Two fermions and an impurity in a one-dimensional trap

Two identical fermions A of mass 1 and an atom B of mass 6 move on a continuous line, each in a harmonic trap with ħ = ω = 1. Pairs repel by gδ(x − x′), with g(AB) = 0.5. E is the second level of even parity of the internal motion, without the centre of mass's ½.

Bounds are rounded outwards (lower ones down, upper ones up). Gaps come from the printed numbers.

In mass-scaled coordinates this is a plane oscillator, where a pair of reduced mass μ makes a δ line of strength γ = g√μ: 0.5√(6/7) = 0.46291 for AB. Each ordering fills a wedge of angle φ, with cos²φ = (1/2) × (6/7)/1² = 3/7 (49.107°) for AAB and cos²φ = (6/7) × (6/7)/6² = 1/49 (81.787°) for ABA. Free levels are 3, 5, 5, 7, 7, 7, 9, 9, …, and hard cores on all three pairs give 1 + 360°/81.787° in ABA, so 5 ≤ E ≤ 5.402.

In the free states with (3, 1) and (1, 3) quanta along and across AA, √π V = 2 × 0.46291 × [[108/343, 108/343], [108/343, 138/343]] ≈ [[0.292, 0.292], [0.292, 0.372]], with eigenvalues 0.037 and 0.627, so first order estimates 5 + 0.037/√π = 5.021.

Weinstein weakens each line by letting it act on only n Hermite modes. With G their free resolvent, each negative eigenvalue of 1/γ + G(ε) is a level lifted above ε. One mode for each line lifts this level by less than 0.01.

Rayleigh–Ritz with polynomials in each wedge's polar coordinates gives upper bounds. Gaps are relative to the shift from 5, about 0.0214.
n | trial functions | lower | upper | gap | time
1 | hard cores | 5.00 | 5.41 | 1916% | 50 ms
2 | hard cores | 5.01 | 5.41 | 1869% | 40 ms
4 | 36 | 5.021354 | 5.021396 | 0.20% | 50 ms
8 | 78 | 5.02135469 | 5.02135472 | 0.00014% | 60 ms
So 5.02135469 ≤ E ≤ 5.02135472.

The same methods enclose the other low levels of this symmetry.
level | free | bounds (lower at n = 8) | all cores hard
lowest | 3 | [3.335789, 3.335790] | 1 + 180°/49.107° ≈ 4.665 in AAB
third | 5 | [5.308379, 5.308380] | 3 + 180°/49.107° ≈ 6.665 in AAB
fourth | 7 | [7.018520, 7.018521] | 3 + 360°/81.787° ≈ 7.402 in ABA
fifth | 7 | [7.183535, 7.183536] | 1 + 360°/49.107° ≈ 8.331 in AAB
sixth | 7 | [7.291923, 7.291926] | 5 + 180°/49.107° ≈ 8.665 in AAB

Scaling all couplings:
g(AB) | lower at n = 16 | upper
0.05 | 5.0021279 | 5.0021280
0.25 | 5.0106629 | 5.0106630
1 | 5.0426229 | 5.0426230
5 | 5.1785056 | 5.1785057